Certifying the spin gap of furfural in the Pariser–Parr–Pople model

The molecule is C₅H₄O₂, with the SMILES O=Cc1ccco1. Its seven heavy atoms, numbered in that order, have one π orbital each, and the seven bonds are 1–2–…–7 and 3–7. The Hamiltonian is H = −t Σ hᵢⱼ + Σ εᵢnᵢ + U Σ nᵢ↑nᵢ↓ + Σ Vᵢⱼ(nᵢ − zᵢ)(nⱼ − zⱼ), where hᵢⱼ = Σσ (c†ᵢσ cⱼσ + h.c.) hops along a bond. Here t = 2.4 eV and U = 11.13 eV. The site energy εᵢ is −4 eV on oxygen 1, −12 eV on oxygen 7, and 0 elsewhere. The core charge zᵢ is 2 on atom 7, and 1 elsewhere. The geometry is idealized as flat, with bonds of 1.4 Å, regular rings, radial bonds from the rings and 120° angles in the chains; 1–2–3–7 is trans. The last sum has each pair of atoms once. At r Å apart, Vᵢⱼ is the Mataga–Nishimoto form U/(1 + Ur/14.4) rounded to 0.01 eV, which at the shortest distances gives 5.35 eV at 1.40 Å, 4.05 eV at 2.265 Å and 3.87 eV at 2.425 Å.

For eight π electrons in this finite lattice model, E(S) is the lowest energy with total spin S. Which spin lies lowest, and by how much?

Bounds are rounded outwards (lower ones down, upper ones up). Gaps and percentages come from the rounded numbers.

The Hückel levels are −12.947, −5.373, −3.600, −1.952, 0.643, 2.971 and 4.258 eV, so eight free electrons close a shell below a gap of 2.595 eV. Atom by atom, the frontier orbitals are (0.34, −0.29, −0.57, −0.19, 0.42, 0.52, 0.01) at −1.952 eV and (0.31, −0.59, −0.15, 0.51, 0.01, −0.51, 0.12) at 0.643 eV.

S | multiplets | free electrons | E(S) ≤ (numerical eigenvector)
0 | 490 | −47.74 | −29.372
1 | 588 | −45.15 | −27.311
2 | 140 | −38.58 | −23.376
3 | 7 | −28.95 | −18.486

The trial states suggest Δ = E(1) − E(0) ≈ 2.061 eV, but a positive lower bound on Δ needs a lower bound on E(1) above −29.372 eV. We minimize ⟨H⟩ over moments for which ⟨A†B⟩ is a positive semidefinite matrix, and verify the dual solution in interval arithmetic. The sector enters as ⟨A†Z⟩ = 0 for Z = Σnᵢ − 8 and the total Sᶻ − S and S⁺, which annihilate a multiplet's top state. Rung 0 draws A and B from 1, cᵢσ, nᵢ, nᵢ↑nᵢ↓, cᵢ↑cᵢ↓ and the spins Sᵢ, and each later rung adds a family, all together with adjoints, spin-rotated images and i ↔ j.

rung | added | moments | seconds | E(0) ≥ | E(1) ≥ | Δ ≥ | Δ ≤
0 | – | 161 and 294 | 0.2 | −35.792 | −33.077 | −3.705 | 8.481
1 | nᵢ↓cᵢ↑ on the 7 atoms | 224 and 420 | 0.3 | −31.094 | −29.133 | 0.239 | 3.783
2 | c†c and cc on all 21 pairs (the D, Q and G conditions) | 854 and 2100 | 19 | −29.534 | −27.396 | 1.976 | 2.223
3 | Sᶻᵢcⱼ↑ + S⁻ᵢcⱼ↓ on the 7 bonds | 1000 and 2392 | 26 | −29.518 | −27.396 | 1.976 | 2.207
4 | nᵢcⱼ↑ on the 7 bonds | 1266 and 2940 | 32 | −29.493 | −27.388 | 1.984 | 2.182
5 | c†ⱼ↓cᵢ↑cᵢ↓ on the 7 bonds | 1636 and 3680 | 48 | −29.444 | −27.377 | 1.995 | 2.133

Rung 1 is the first to prove Δ > 0, and the last bracket is 6.7% as wide as the expected gap. For the other spins, rung 0 without the condition on S⁺ gives E(S) ≥ −26.784 eV for all S ≥ 2. So the ground state is a singlet, and these bounds put every other spin at least 1.995 eV higher. Here the sectors are small enough for verified Cholesky factorizations of H − E. With the numerical eigenvectors they give −29.3722 ≤ E(0) ≤ −29.3721 eV and −27.3115 ≤ E(1) ≤ −27.3114 eV, so 2.0606 ≤ Δ ≤ 2.0608 eV. The differences of each rung's two lower bounds, 1.961, 2.138, 2.122, 2.105 and 2.067 eV from rung 1 on, are only estimates. At rung 2, a rotation-invariant mixture with only ⟨S²⟩ ≥ 2 has 854 moments and gives E(1) ≥ −28.121 eV, a loss of 0.725 eV. Keeping Sᶻ = 1 but dropping the condition on S⁺ gives −27.398 eV, a loss of 0.002 eV.

Some uncertified moments at rung 5, beside the trial states', are:

moment | S = 0, optimum | S = 0, trial | S = 1, optimum | S = 1, trial
⟨Sᶻ₁⟩ | 0.000 | 0.000 | 0.282 | 0.281
⟨Sᶻ₂⟩ | 0.000 | 0.000 | 0.071 | 0.060
⟨Sᶻ₃⟩ | 0.000 | 0.000 | 0.174 | 0.182
⟨Sᶻ₄⟩ | 0.000 | 0.000 | 0.174 | 0.182
⟨Sᶻ₅⟩ | 0.000 | 0.000 | −0.025 | −0.035
⟨Sᶻ₆⟩ | 0.000 | 0.000 | 0.286 | 0.292
⟨Sᶻ₇⟩ | 0.000 | 0.000 | 0.038 | 0.037
⟨h₁₂⟩ | 1.571 | 1.590 | 1.067 | 1.092
⟨h₂₃⟩ | 0.814 | 0.795 | 1.189 | 1.200
⟨h₃₄⟩ | 1.306 | 1.317 | 0.658 | 0.618
⟨h₃₇⟩ | 0.751 | 0.750 | 0.620 | 0.618
⟨h₄₅⟩ | 1.072 | 1.069 | 1.302 | 1.315
⟨h₅₆⟩ | 1.405 | 1.422 | 1.030 | 1.042
⟨h₆₇⟩ | 0.814 | 0.808 | 0.566 | 0.553
electrons per orbital at −3.600 | 1.901 | 1.908 | 1.790 | 1.787
electrons per orbital at −1.952 | 1.798 | 1.800 | 1.240 | 1.233
electrons per orbital at 0.643 | 0.282 | 0.271 | 0.932 | 0.933
electrons per orbital at 2.971 | 0.119 | 0.116 | 0.193 | 0.186